A donor in a parabolic dot and a tilted magnetic field

The dot has frequency 0.25 along an axis at sin²θ = 0.5 to z, and 2 across it, and B = 0.5 lies along z. In effective atomic units and without spin, H = ½(p + A)² + (65/64)x² + 2y² + (65/64)z² − (63/32)xz − 1/r, with A = (−0.25y, 0.25x, 0). Enclose E, the lowest level with even parity under inversion, in the 3D continuum.

Bounds, including intermediate ones, are rounded outwards (lower ones down, upper ones up), and each ε up to which W ≥ 0 is proved is rounded down. Gaps and percentages come from the printed numbers.

Expanded, H = H₀ − 1/r with H₀ = ½p² + (67/64)x² + (65/32)y² + (65/64)z² − (63/32)xz + 0.25L_z. Its normal modes have Ω⁶ − 8.3125Ω⁴ + (2177/128)Ω² − 1 = 0, or Ω = 0.2461, 1.846 and 2.201. So its spectrum in the sector starts at E₀ ≈ 2.147.

By the diamagnetic inequality, 0.275(p + A)² − 1/r ≥ −0.5/0.55. The rest of H is at least 1.432, so E ≥ 0.522. Giving 0.27p² to the attraction puts its level n = 1 at −0.5/0.54. Then H₀ − 0.27p² has Ω⁶ − 3.89125Ω⁴ + 3.569Ω² − 0.03859 = 0, or Ω = 0.1046, 1.205 and 1.558, so it's at least 1.433. Together, E ≥ 0.507. From above, the trial function e^(−λr) with nℓ, m = 1s, 0 has ⟨H⟩ = 0.5λ² − λ + 4.09375/λ², and λ = 2 gives E ≤ 1.024.

To prove E ≥ ε, show that H − ε has no negative eigenvalue. For a share t of the kinetic energy, write H − ε = [t(p² + λ²)/2 − 1/r] + W. The bracket is diagonal in the Sturmians, which are Coulomb functions with the common exponent λ and ⟨1/r⟩ = 1. Its entries are tλn − 1, with n = radial nodes + ℓ + 1, so only the first few are negative. If W ≥ 0, then W ≥ WP(PWP)⁻¹PW for any projector P (Aronszajn), and with P on a few Sturmians that leaves a finite matrix. For one function φ, with w = ⟨s, Wφ⟩ on each Sturmian s, the determinant changes sign, so that one negative eigenvalue is lifted, if ⟨φ, Wφ⟩ + Σw²/(tλn − 1) < 0. Sturmians left out of a table have w = 0.

Take t = 0.337, λ = 2.5 and ε = 0.678. Then H₀ − 0.1685p² has Ω⁶ − 5.5533Ω⁴ + 7.4491Ω² − 0.21449 = 0, or Ω = 0.17157, 1.4756 and 1.8294, so it's at least 1.7382. That is at least ε + tλ²/2 = 1.731125, so W ≥ 0. For the single Sturmian φ with nℓ, m = 1s, 0, which L_z annihilates,
  Wφ = [1.6575/r − 3.803 + (67/64)x² + (65/32)y² + (65/64)z² − (63/32)xz]φ.
The table has each operator's element between s and φ at λ = 1. By scaling, w is their sum with the weights −3.803/2.5 = −1.5212, 1.046875/2.5³ = 0.067, 2.03125/2.5³ = 0.13, 1.015625/2.5³ = 0.065 and −1.96875/2.5³ = −0.126, plus 1.6575 for s = φ.
s (nℓ, m) | overlap | x² | y² | z² | xz | w | tλn − 1 | w²/(tλn − 1)
1s, 0 | 1 | 1 | 1 | 1 | 0 | 0.39830 | −0.1575 | −1.0073
2s, 0 | −√2/2 | −3√2/2 | −3√2/2 | −3√2/2 | 0 | 0.51986 | 0.685 | 0.39453
3s, 0 | 0 | √3 | √3 | √3 | 0 | 0.45380 | 1.5275 | 0.13482
3d, 2 | 0 | 3/2 | −3/2 | 0 | 0 | −0.094500 | 1.5275 | 0.0058463
3d, 1 | 0 | 0 | 0 | 0 | −3/2 | 0.18900 | 1.5275 | 0.023385
3d, 0 | 0 | −√6/2 | −√6/2 | √6 | 0 | −0.082058 | 1.5275 | 0.0044082
3d, −1 | 0 | 0 | 0 | 0 | 3/2 | −0.18900 | 1.5275 | 0.023385
3d, −2 | 0 | 3/2 | −3/2 | 0 | 0 | −0.094500 | 1.5275 | 0.0058463
4s, 0 | 0 | −1/2 | −1/2 | −1/2 | 0 | −0.13100 | 2.37 | 0.0072409
4d, 2 | 0 | −√6/4 | √6/4 | 0 | 0 | 0.038579 | 2.37 | 6.28e-4
4d, 1 | 0 | 0 | 0 | 0 | √6/4 | −0.077159 | 2.37 | 0.00251
4d, 0 | 0 | 1/2 | 1/2 | −1 | 0 | 0.033500 | 2.37 | 4.74e-4
4d, −1 | 0 | 0 | 0 | 0 | −√6/4 | 0.077159 | 2.37 | 0.00251
4d, −2 | 0 | −√6/4 | √6/4 | 0 | 0 | 0.038579 | 2.37 | 6.28e-4
The last column and ⟨φ, Wφ⟩ = 0.39830 add up to −0.0028 < 0. That lifts the bracket's only negative entry, so E ≥ 0.678.

Now P takes all Sturmians with n ≤ N. The upper bound is Rayleigh–Ritz's in the same shells, with its own λ, and both are checked in interval arithmetic.
N | functions | λ | t | lower | upper | gap/binding | seconds, given λ
1 | 1 | 2.4 | 0.356 | 0.684 | 1.03 | 0.25 | 0.02
2 | 2 | 3.5 | 0.198 | 0.704 | 0.88 | 0.13 | 0.02
3 | 8 | 2.5 | 0.326 | 0.729 | 0.776 | 0.034 | 0.03
5 | 29 | 3 | 0.247 | 0.7441 | 0.7512 | 0.0051 | 0.04
7 | 72 | 3 | 0.246 | 0.74674 | 0.74770 | 6.9e-4 | 0.09
10 | 190 | 4 | 0.153 | 0.747336 | 0.747398 | 4.4e-5 | 0.4
14 | 504 | 4 | 0.153 | 0.7473614 | 0.7473640 | 1.9e-6 | 6
With E₀ ≈ 2.14654374, the binding energy obeys 1.3991797 ≤ E₀ − E ≤ 1.3991824, and relative gaps use its lower end. The earlier lower bounds fall short of the best upper one by 16% (diamagnetic inequality), 17% (shared kinetic energy) and 5.0% (one-function projection).

Keeping only the lowest angular momenta, at N = 10 and the same λ, with t searched afresh:
max ℓ | its weight in ψ at N = 14 (uncertified) | lower | upper
0 | 0.96016 | 0.720 | 0.845
2 | 0.03713 | 0.7446 | 0.758
4 | 0.00246 | 0.74699 | 0.7488
6 | 2.2e-4 | 0.747297 | 0.74757

At N = 10 and λ = 4, a small t leaves more Sturmians with tλn < 1, and a large t makes W ≥ 0 fail sooner:
t | 1/(tλ) | W ≥ 0 is proved up to ε = | lower
0.02 | 12.5 | 1.964 | none found
0.04 | 6.25 | 1.782 | 0.7461
0.08 | 3.13 | 1.417 | 0.74705
0.153 | 1.63 | 0.7479 | 0.747336
0.3 | 0.833 | −0.613 | −0.62

The best Ritz function's moments (uncertified), with the first trial's in brackets, are ⟨1/r⟩ ≈ 1.73 (2.00), ⟨x²⟩ ≈ 0.307 (0.250), ⟨y²⟩ ≈ 0.194 (0.250), ⟨z²⟩ ≈ 0.309 (0.250), ⟨xz⟩ ≈ 0.113 (0) and ⟨L_z⟩ ≈ −0.0108 (0).

Other levels, bounded the same way:
sector | level | lower | upper | level − E ≥ | ≤
odd ℓ | 1 | 1.8013 | 1.8084 | 1.0539 | 1.0611

The sector's lowest level of H + gz² is concave in g, and its slope is the mean ⟨z²⟩. So the chords between lower bounds at ±g and E ≤ 0.7473640 enclose that mean.
g | lower at g | lower at −g | mean ≥ | ≤
0.009 | 0.7501362 | 0.7445621 | 0.3080 | 0.3114
0.0009 | 0.7476401 | 0.7470799 | 0.3067 | 0.3157
0.00009 | 0.7473892 | 0.7473308 | 0.280 | 0.369